Weighted clusters for the spin-1/2 ring-exchange model on the anisotropic triangular lattice, J = (1, 0.4), K = −0.2

Spins 1/2 sit on the infinite anisotropic triangular lattice. Its 2D cell has one site (A), and A(0,1) is A shifted by (0,1) cells. Each cell's three bonds form two symmetry classes:
class 1, J₁ = 1: A–A(0,1), A–A(1,−1) (making a connected net)
class 2, J₂ = 0.4: A–A(1,0) (making chains)
H = Σ J Sᵢ·Sⱼ + K Σ R counts each bond once, with K = −0.2 and ħ = 1. Each cell has a term R on the ring A–A(0,1)–A(1,0)–A(1,−1). It is the cyclic permutation of the four spins plus its inverse. Bound the ground-state energy per site, e.

Bounds are rounded outwards (lower ones down, upper ones up). Unless stated otherwise, gaps and percentages come from the printed numbers.

Let c₁, c₂ be the means of ⟨S·S⟩ over each class and r that of ⟨R⟩ over the rings. Then e = 2c₁ + 0.4 c₂ − 0.2 r. One bond has S·S = −3/4, 1/4 at total spin 0, 1, with levels −0.75, 0.25 in class 1; −0.3, 0.1 in class 2. R lies between −2 and 2. Term by term, e ≥ −2 × 0.75 − 0.3 − 0.4 = −2.2000.

Any state bounds e from above. These repeat a unit along the given cell vectors, perhaps with commuting or disjoint gates on top, so that interval arithmetic can evaluate them on the infinite lattice.
optimized unit | repeated by | e ≤
two unentangled spins | (1,0) (1,−2) | −0.4 + 10⁻⁶
one 16-site cluster | (4,−4) (2,2) | −0.6508
one 16-site cluster joined by three 4-site gates | (4,−4) (2,2) | −0.6788

For Anderson's cluster bound, spread one cell's total couplings, 2 for c₁, 0.4 for c₂ and −0.2 for r, over the matching terms in a cluster, to make an operator W. Averaged over its symmetry copies, ⟨W⟩ = e in the ground state, so e ≥ λ for its lowest eigenvalue λ. The weights can be tuned, and other terms added with weights that cancel over equivalent places, since neither changes that average. These are six of 45 clusters tried with tuned weights, each the best trade-off of bound and simplicity in its size range, except V, picked as a weaker contrast:
I, a triangle with three of its nine neighbours: A, A(1,0), A(0,1), A(1,−1), A(0,2), A(−1,2)
II, A with four of its six neighbours and two further sites: A, A(0,1), A(0,−1), A(1,−1), A(−1,1), A(1,−2), A(−1,2)
III, a triangle with seven of its nine neighbours and one further site: A, A(1,0), A(0,1), A(1,−1), A(0,2), A(−1,2), A(−1,3), A(1,1), A(−1,1), A(0,−1), A(2,−1)
IV, a triangle with seven of its nine neighbours and three further sites: A, A(1,0), A(0,1), A(1,−1), A(0,2), A(−1,2), A(−1,3), A(1,1), A(−1,1), A(0,−1), A(2,−1), A(1,−2), A(2,−2)
V, A with its six neighbours and six further sites: A, A(1,0), A(−1,0), A(0,1), A(0,−1), A(1,−1), A(−1,1), A(1,−2), A(−1,2), A(1,1), A(−1,−1), A(2,−1), A(−2,1)
VI, a class-2 bond with six of its eight neighbours and six further sites: A, A(1,0), A(0,1), A(1,−1), A(0,2), A(1,−2), A(−1,2), A(2,−2), A(−1,3), A(2,−3), A(0,−1), A(1,1), A(−1,1), A(2,−1)

The table has certified lower bounds on e, with the number of free weights in brackets. The gap is from a row's best bound to the best trial state's energy, relative to 0.6288, that state's depth below the infinite-temperature energy −0.05.
cluster | sites | bonds by class | equal weights | tuned weights | added pair terms | added four-site terms | gap | seconds
I | 6 | 6+2 | −1.1667 | −0.8315 (3) | −0.8314 (4) | −0.8264 (7) | 23% | 0.1
II | 7 | 8+2 | −0.9670 | −0.7897 (1) | −0.7888 (2) | none free | 17% | 0.1
III | 11 | 14+6 | −0.8363 | −0.7678 (11) | −0.7625 (22) | not run | 13% | 0.8
IV | 13 | 18+7 | −0.8710 | −0.7598 (15) | −0.7569 (34) | not run | 12% | 6
V | 13 | 16+8 | −0.8533 | −0.7750 (6) | −0.7667 (13) | not run | 14% | 1
VI | 14 | 20+7 | −0.8361 | −0.7570 (8) | −0.7554 (18) | not run | 12% | 3
On VI, tuned weights close 50% of the gap from −0.8361 and added pair terms 1.0%. The 11 sites of III beat the 13 of V by 0.0042.

Number the sites of VI from 1 to 14. Each row's terms share its weight evenly.
for | terms | equal weight | mean in a ground state of that W | tuned weight
c₁ | 1–3, 1–4, 2–3, 2–4 | 0.4 | −0.257 | 1.06
c₁ | 1–11, 1–13, 2–12, 2–14 | 0.4 | −0.377 | 0.48
c₁ | 3–5, 3–7, 4–6, 4–8 | 0.4 | −0.368 | 0.61
c₁ | 5–9, 6–10, 7–9, 8–10 | 0.4 | −0.416 | −0.06
c₁ | 5–12, 6–11, 7–13, 8–14 | 0.4 | −0.365 | −0.09
c₂ | 1–2 | 2/35 | 0.095 | 0.11
c₂ | 3–12, 3–13, 4–11, 4–14 | 8/35 | 0.148 | 0.11
c₂ | 5–7, 6–8 | 4/35 | 0.158 | 0.18
r | 1–3–2–4 | −1/35 | 0.475 | −0.05
r | 3–5–12–2, 4–2–14–8, 11–1–4–6, 13–7–3–1 | −4/35 | 0.859 | −0.1
r | 6–4–8–10, 7–9–5–3 | −2/35 | 1.197 | −0.05
Equal weights let c₁ be −0.416 on 5–9 but −0.257 on the equivalent 1–3. Tuning gives these two terms the weights −0.015 and 0.27, and both means become −0.329 in a mixture of the tuned W's lowest states. For total Sᶻ = 0, 1, 2, 3, 4, W's lowest levels are −0.7572, −0.7572, −0.7448, −0.7411, −0.6727, and no other sector goes below the least of them. With these rounded weights, interval Cholesky factorization proves W ≥ −0.7573, so e ≥ −0.7573. The table's −0.7570 comes from a separate certificate, with the weights tuned to seven decimals.

That optimum still tells apart operators that the lattice makes equivalent. Added terms equalize the sets (a) and (b) in turn, each the best of up to four tried, using five of the ten further free weights.
set | added terms | mean just before its turn | weight
(a) | S·S on 1–6, 1–7, 2–5, 2–8 | 0.157 | 0.076
(a) | S·S on 3–4 | 0.151 | 0.055
(a) | S·S on 3–9, 4–10 | 0.138 | −0.125
(a) | S·S on 11–13, 12–14 | 0.159 | −0.006
(b) | S·S on 1–9, 1–10, 2–9, 2–10 | −0.093 | −0.031
(b) | S·S on 3–6, 3–8, 4–5, 4–7 | −0.087 | 0.069
(b) | S·S on 5–14, 6–13, 7–11, 8–12 | −0.099 | −0.038
The eleven earlier weights are now 1.084, 0.512, 0.571, −0.086, −0.081, 0.069, 0.214, 0.117, −0.051, −0.109, −0.04. With this rounding, W ≥ −0.7556, so e ≥ −0.7556, a gain of 0.0017. With unrounded weights, the two steps bring 77% and 23% of the gain. The table's −0.7554 comes from a separate certificate, with all 18 free weights tuned to seven decimals.

The best lower bound is the table's entry for VI with added pair terms, whose certificate isn't printed. So −0.7554 ≤ e ≤ −0.6788, which is 0.2788 to 0.3554 below the unentangled state's −0.4. Diagonalizing 18 sites with periods (5,−2) (1,−4) gives an uncertified −0.7222.
uncertified mean | optimum of cluster VI | best trial state | difference × coefficient in e
c₁ | −0.3280 | −0.3164 | 0.0232
c₂ | 0.1432 | 0.1523 | 0.0036
r | 0.7836 | 0.5352 | 0.0497
The last column adds up to 0.0765, which differs from cluster VI's gap of 0.0766 owing to rounding.

Retuning cluster IV, without added terms, at other values of K gives these bounds, beside its uncertified means:
K | e ≥ | c₁ | c₂ | r
−0.8 | −1.3125 | −0.28 | 0.11 | 0.99
−0.6 | −1.1175 | −0.29 | 0.11 | 0.96
−0.4 | −0.9306 | −0.31 | 0.12 | 0.90
0 | −0.6274 | −0.35 | 0.20 | 0.47
0.2 | −0.6255 | −0.26 | 0.12 | −0.77
0.6 | −1.0914 | −0.16 | −0.04 | −1.25
Used as a trial state at another K, the original ground state has energy e + (r)(K + 0.2), which can't be below that row's bound. Since e ≤ −0.6788, K = 0 gives r ≥ (−0.6274 + 0.6788)/0.2 ≥ 0.257 and K = −0.8 gives r ≤ (−1.3125 + 0.6788)/(−0.6) ≤ 1.057.